Bounds on the pair-binding energy of a seven-site cluster with 13 bonds in the attractive Hubbard model

The seven sites have one orbital each, and the 13 bonds are 1–2–…–7, 1–4, 1–7, 2–6, 2–7, 3–7, 4–6 and 5–7. The Hamiltonian is H = −t Σ hᵢⱼ + U Σ nᵢ↑nᵢ↓, where hᵢⱼ = Σσ (c†ᵢσ cⱼσ + h.c.) hops along a bond. Here t = 1 and U = −1, so energies are in units of t.

E(N) is the lowest energy of this finite lattice model with N electrons and any spin. We bound Δ = E(8) + E(6) − 2E(7).

Bounds are rounded outwards (lower ones down, upper ones up). Differences and percentages come from the printed numbers.

The one-electron levels are −3.8069, −0.9100, −0.2285, 0, 0.5728, 1.5783 and 2.7943, so seven free electrons leave an open shell, with one in the orbital at 0. Site by site, the frontier orbital is (0.71, 0, −0.71, 0, 0, 0, 0) at 0.

energy | N = 6 | N = 7 | N = 8 | second difference
free electrons | −9.8908 | −9.8908 | −9.8908 | 0.0000
least interaction energy | −3 | −3 | −4 | −1
best determinant found (upper bounds) | −11.316 | −11.613 | −12.415 | −0.505
Lanczos vector (upper bounds) | −11.437 | −11.704 | −12.494 | −0.523

The Lanczos vectors have spins 0, 1/2 and 0. To prove Δ < 0, a lower bound on E(7) must exceed the mean of its neighbours' upper bounds, −11.9655. For each N we minimize ⟨H⟩ over moments for which ⟨A†B⟩ is a positive semidefinite matrix and ⟨A†(Σnᵢ − N)⟩ = 0, averaging over the symmetry (1↔3), and verify the dual solution in interval arithmetic. For N = 7 every multiplet has a member with total Sᶻ = ½, so that is fixed too. Rung 0 draws A and B from 1, cᵢσ, nᵢ, nᵢ↑nᵢ↓, cᵢ↑cᵢ↓ and the spins Sᵢ, and each later rung adds a family, all together with adjoints, spin-rotated images and i ↔ j.

rung | added | most moments | seconds | E(6) ≥ | E(7) ≥ | E(8) ≥ | Δ ≥ | Δ ≤
0 | – | 223 | 0.2 | −12.891 | −12.891 | −13.891 | −3.374 | 1.851
1 | nᵢ↓cᵢ↑ on the 7 sites | 317 | 0.2 | −11.631 | −11.893 | −12.590 | −0.813 | −0.145
2 | c†ⱼ↓cᵢ↑cᵢ↓ on the 13 bonds | 964 | 1.1 | −11.590 | −11.823 | −12.562 | −0.744 | −0.285
3 | nᵢcⱼ↑ on the 13 bonds | 1879 | 5.4 | −11.489 | −11.746 | −12.513 | −0.594 | −0.439
4 | c†c and cc on all 21 pairs (the D, Q and G conditions) | 2620 | 13 | −11.447 | −11.712 | −12.500 | −0.539 | −0.507
5 | c†ₖ↓cᵢ↑cᵢ↓ on the 8 pairs i, k two bonds apart | 3131 | 22 | −11.444 | −11.711 | −12.498 | −0.534 | −0.509
6 | nᵢcₖ↑ on the 8 pairs i, k two bonds apart | 3352 | 34 | −11.443 | −11.710 | −12.498 | −0.533 | −0.511

Rung 1 is the first to prove Δ < 0, so no chemical potential makes N = 7 the ground state. Moving one electron between two separate copies that hold 7 each lowers their total energy by 0.511 to 0.533. Rung 5 shows that the determinants' −0.505 is too high. The last brackets on the three energies are 0.006, 0.006 and 0.004 wide, which makes that on Δ 0.022 wide, or 4.2% of the trial states' |Δ|.

Rung 4 gives these bounds when it is told less about the sector. With only the mean number fixed, it admits an equal mixture of 6 and 8 electrons, so no list of operators could prove Δ < 0.

rung 4 with | E(6) ≥ | E(7) ≥ | E(8) ≥ | Δ ≥ | Δ ≤
no condition on Sᶻ | −11.447 | −11.779 | −12.500 | −0.539 | −0.373
only ⟨Σnᵢ⟩ = N | −11.448 | −11.983 | −12.500 | −0.540 | 0.035

These are some of the last rung's uncertified moments, with the symmetry-averaged trial states' in brackets.

moment | N = 6 | N = 7 | N = 8
⟨n₁⟩ | 0.619 (0.616) | 1.097 (1.095) | 1.633 (1.633)
⟨n₂⟩ | 0.865 (0.864) | 0.850 (0.849) | 0.833 (0.832)
⟨n₄⟩ | 1.446 (1.452) | 1.478 (1.482) | 1.444 (1.445)
⟨n₅⟩ | 0.956 (0.957) | 0.952 (0.952) | 0.918 (0.918)
⟨n₆⟩ | 0.751 (0.751) | 0.775 (0.775) | 0.799 (0.799)
⟨n₇⟩ | 0.744 (0.745) | 0.751 (0.751) | 0.740 (0.740)
Σ⟨nᵢ↑nᵢ↓⟩ | 1.696 (1.684) | 1.935 (1.922) | 2.705 (2.699)

Around other electron numbers, rung 3 gives:

N | E(N) ≥ | E(N) ≤ | Δ ≥ | trial Δ | Δ ≤
3 | −8.840 | −8.838 | – | – | –
4 | −10.157 | −10.143 | 0.776 | 0.810 | 0.838
5 | −10.670 | −10.638 | −0.370 | −0.304 | −0.240
6 | −11.489 | −11.437 | 0.458 | 0.532 | 0.636
7 | −11.746 | −11.704 | −0.594 | −0.523 | −0.439
8 | −12.513 | −12.494 | 0.890 | 0.949 | 0.987
9 | −12.352 | −12.335 | −0.298 | −0.270 | −0.236
10 | −12.455 | −12.446 | 1.075 | 1.094 | 1.112
11 | −11.465 | −11.463 | – | – | –